Bounds on CHeH⁷⁺ (line with spacings R and 2R, R = 0.8 bohr) carried over from other molecules

Two electrons move in the continuum around fixed nuclei: C, He and H lie on a line in that order, with spacings R and 2R, where R = 0.8. In atomic units Ĥ = h₁ + h₂ + 1/r₁₂, with h = −∇²/2 − 6/r_C − 2/r_He − 1/r_H. Energies omit the nuclear repulsion, 12/0.8 + 2/1.6 + 6/2.4 = 18.75. The point group is C∞v, of whose rotations about the z axis only multiples of 45° are used to sort the states. How well do certified results for other charges and sizes bound the energy E of its lowest singlet and triplet, with no new integral?

Bounds are rounded outwards (lower ones down, upper ones up), with L/κ and its weighted sum rounded down. Percentages come from the printed numbers.

Let another molecule have the certified lower bound L, and fit on some of these centres when enlarged κ times. Scaling gives κT − ΣZ/r + 1/r₁₂ ≥ L/κ with its charges Z, where T is the kinetic energy. From a library of solved molecules of comparable charge and size, a linear program picks some, with weights w that use no more repulsion than Ĥ has (Σw ≤ 1), and leave a share t = 1 − Σwκ ≥ 0 of T. If charges totalling z are still missing, they and tT are bounded like a hydrogenic atom, which costs z²/t for singlets and 5z²/(8t) for triplets. Then E is at least Σ wL/κ less that cost. Each row names a molecule, its charges and the centres that it is put on, and κ is the first two centres' distance here over that in the molecule (rounded up if irrational).

singlets of diatomics | L | κ | Z at C | Z at He | Z at H | L/κ | w
NeBe¹²⁺ (10, 4) on C, He | −110.082 | 0.8/0.5 = 1.6 | 10 | 4 | 0 | −68.802 | 5/28
BH⁴⁺ (5, 1) on C, H | −22.698 | 2.4/3 = 0.8 | 5 | 0 | 1 | −28.373 | 1/28
BLi⁶⁺ (5, 3) on C, He | −28.180 | 0.8/1 = 0.8 | 5 | 3 | 0 | −35.225 | 3/7
BLi⁶⁺ (5, 3) on C, H | −24.434 | 2.4/2.5 = 0.96 | 5 | 0 | 3 | −25.453 | 17/56
NH⁶⁺ (7, 1) on C, H | −45.582 | 2.4/2.5 = 0.96 | 7 | 0 | 1 | −47.482 | 3/56
weighted sum |  | 1 | 6 | 2 | 1 | −38.6664 | 1

No charge is missing, so E ≥ −38.6664.

singlets of up to three centres | L | κ | Z at C | Z at He | Z at H | L/κ | w
BeH₂⁴⁺ (4, 1, 1) on C, He, H | −15.805 | 0.8/1.25 = 0.64 | 4 | 1 | 1 | −24.696 | 5/24
BHeH⁶⁺ (5, 1, 2) on C, He, H | −25.381 | 0.8/1 = 0.8 | 5 | 1 | 2 | −31.727 | 1/3
BHeH⁶⁺ (5, 2, 1) on C, He, H | −26.756 | 0.8/1 = 0.8 | 5 | 2 | 1 | −33.445 | 0.125
OLi⁹⁺ (8, 3) on C, He | −69.275 | 0.8/0.6 = 4/3 | 8 | 3 | 0 | −51.957 | 0.125
FBe¹¹⁺ (9, 4) on C, He | −91.814 | 0.8/0.5 = 1.6 | 9 | 4 | 0 | −57.384 | 5/24
weighted sum |  | 1 | 6 | 2 | 1 | −38.3510 | 1

No charge is missing, so E ≥ −38.3510. From above, the library's best singlet trial function for this shape, that of BeH₂⁴⁺ (4, 1, 1) on C, He, H, with κ = 0.64, has T ≤ 13.616, 1/r₁₂ ≤ 2.185 and Σ1/r ≥ 7.359 at C, 1.631 at He and 0.536 at H, so E ≤ 13.616/0.64² + (2.185 − 6·7.359 − 2·1.631 − 0.536)/0.64 ≤ −38.268.

triplets of diatomics | L | κ | Z at C | Z at He | Z at H | L/κ | w
NeBe¹²⁺ (10, 4) on C, He | −82.506 | 0.8/0.5 = 1.6 | 10 | 4 | 0 | −51.567 | 11/48
BeHe⁴⁺ (4, 2) on C, He | −13.829 | 0.8/1.25 = 0.64 | 4 | 2 | 0 | −21.608 | 7/48
BHe⁵⁺ (5, 2) on C, He | −19.284 | 0.8/1.25 = 0.64 | 5 | 2 | 0 | −30.132 | 1/12
BLi⁶⁺ (5, 3) on C, He | −23.838 | 0.8/1 = 0.8 | 5 | 3 | 0 | −29.798 | 5/24
BLi⁶⁺ (5, 3) on C, H | −19.815 | 2.4/2.5 = 0.96 | 5 | 0 | 3 | −20.641 | 1/3
weighted sum |  | 1 | 6 | 2 | 1 | −30.5679 | 1

No charge is missing, so E ≥ −30.5679.

triplets of up to three centres | L | κ | Z at C | Z at He | Z at H | L/κ | w
BHeH⁶⁺ (5, 1, 2) on C, He, H | −18.690 | 0.8/1 = 0.8 | 5 | 1 | 2 | −23.363 | 0.25
BHeH⁶⁺ (5, 2, 1) on C, He, H | −20.903 | 0.8/1 = 0.8 | 5 | 2 | 1 | −26.129 | 0.5
FLi¹⁰⁺ (9, 3) on C, He | −64.218 | 0.8/0.5 = 1.6 | 9 | 3 | 0 | −40.137 | 0.25
weighted sum |  | 1 | 6 | 2 | 1 | −28.9395 | 1

No charge is missing, so E ≥ −28.9395. From above, the library's best triplet trial function for this shape, that of BeH₂⁴⁺ (4, 1, 1) on C, He, H, with κ = 0.64, has T ≤ 9.843, 1/r₁₂ ≤ 0.782 and Σ1/r ≥ 4.887 at C, 2.280 at He and 0.646 at H, so E ≤ 9.843/0.64² + (0.782 − 6·4.887 − 2·2.280 − 0.646)/0.64 ≤ −28.697.

Solving this system directly shows the losses. In brackets is each bound's distance from the direct upper bound, relative to the ionization energy (the ion's ground energy, from a separate trial function, less this level's upper bound: −20.940 + 38.300 = 17.360 for ¹Σ⁺, −20.940 + 28.816 = 7.876 for ³Σ⁺):

spin | direct enclosure | direct, without electron repulsion | carried lower bounds | carried upper bound
singlet | [−38.3000936, −38.3000678] | −41.886 (21%) | −38.6664 (2.1%), −38.3510 (0.29%) | −38.268 (0.18%)
triplet | [−28.816529, −28.816304] | −30.127 (17%) | −30.5679 (22%), −28.9395 (1.6%) | −28.697 (1.5%)

The carried bounds alone put the triplet at least 9.3285 above the singlet.